Ground state of 9 particles with the Riesz repulsion 1/r² in a 2D harmonic trap

9 identical classical particles move in 2 dimensions, each with the energy U = ρ²/2 at distance ρ from the centre. Each of the 36 pairs adds v = 1/r², with r the straight-line distance. Enclose the lowest energy E₀ over all configurations.

Bounds, including the cost of any other n, are rounded outwards (lower ones down, upper ones up). Gaps come from the printed bounds.

The tangent in r² at r = 2.06 gives v ≥ 0.47129 − 0.055531r² (rounded outwards). As Σ_pairs r² ≤ 9 Σρ², each particle is left with U − 0.499779ρ² ≥ 0, and E₀ ≥ 16.96. A regular 9-gon at ρ = 1.61 has the distances 1.101, 2.07, 2.789, 3.171. Unrounded, they give v = 0.824, 0.233, 0.129, 0.0994, with U = 1.2961, so E₀ ≤ 23.24.

The best of 600 numerical descents (one mirror line), with its particles grouped by ρ, and with distances and energies from the unrounded positions:
particles | ρ | azimuths φ (°) | nearest r | ΣU | Σv within
2 | 0.56 to 0.6 | 102 282 | 1.157 | 0.3351 | 0.7468
7 | 1.56 to 1.85 | 0 50 102 154 205 255 310 | 1.29 to 1.38 | 10.3534 | 4.7562
Pairs between rows add 5.1855. The total, verified and rounded up, gives E₀ ≤ 21.3770.

Let K(x, x′) = Σ_m K_m(ρ, ρ′) cos m(φ − φ′). If each K_m is a positive semidefinite form in a few functions of ρ, then Σ_ij K, with i = j included, is a sum of squares. Subtracting it and sharing the one-body terms among the pairs gives E₀ ≥ 36 min [v − 2K(x, x′) + W(x) + W(x′)] with W = [U − K(x, x)]/8. With functions adapted to the trial configuration above, a semidefinite program picks K at sampled positions, and the minimum is then bounded rigorously on small cells, and far out by the growth of U. Its dual, the relaxed optimum, is a pair distribution that no configuration need have. The table gives its (uncertified) particle count and mean ρ in zones cut midway between the rows above. Gaps are relative to 9a|v′(a)| = 10.3, with a = 1.32 the median nearest distance.
functions for m = 0, 1, … | relaxed optimum | lower bound | gap | seconds
3 1 1 | 4.94 at 0.9, 4.06 at 1.77 | 18.38 | 29% | 4.3
3 2 1 1 1 | 2.47 at 1.01, 6.53 at 1.53 | 20.05 | 13% | 4.3
4 3 2 2 2 1 1 | 1.75 at 0.47, 7.25 at 1.67 | 21.180 | 1.9% | 4.6
6 4 4 3 3 2 2 2 1 1 | 1.94 at 0.58, 7.06 at 1.71 | 21.3621 | 0.14% | 5.8
8 6 5 5 5 4 4 3 3 2 2 2 1 1 | 2 at 0.58, 7 at 1.72 | 21.3701 | 0.067% | 8.5

A harmonic costs nothing on a thin ring where its own sum vanishes. On the trial's largest row, the unrounded angles give Σ_ij cos m(φ − φ′) = 0.0007, 0.03, 0.01, 0.01, 0.16, 0.02, 48.2, 0.06, 0.58, 0.11, 0.09, 0.82, 0.04 for m = 1 to 13. Of the best kernel's gap of 0.0069 (with shares from unrounded values), 14% is the trial's Σ_ij K, led by m = 4 (8%). Passing from sampled positions to whole cells loses 70%, and the rest is pairs above the minimum.

The number n of particles with ρ < 1.0625 is 2 in the trial and 2 in the best kernel's relaxed optimum. Once n is fixed, pairs with two, one or no particles there can have separate minima. For n = 2 a new kernel gives 1 × 0.5994431 + 14 × 0.5950252 + 21 × 0.5925173 ≥ 21.3726. One more kernel is made for n = 0 to 1 together and one for n = 3 to 9 together (23 s in all), and each n takes the best bound from any kernel, the earlier ones included:
n | E, at least
0 | 21.6411
1 | 21.4627
2 | 21.3726
3 | 21.4733
4 | 21.6075
5 to 9 | 21.7320
Every ground state thus has n = 2, and any other n costs at least 0.085 more. In all, 21.3726 ≤ E₀ ≤ 21.3770, a gap of 0.043% against the tangent's 43%.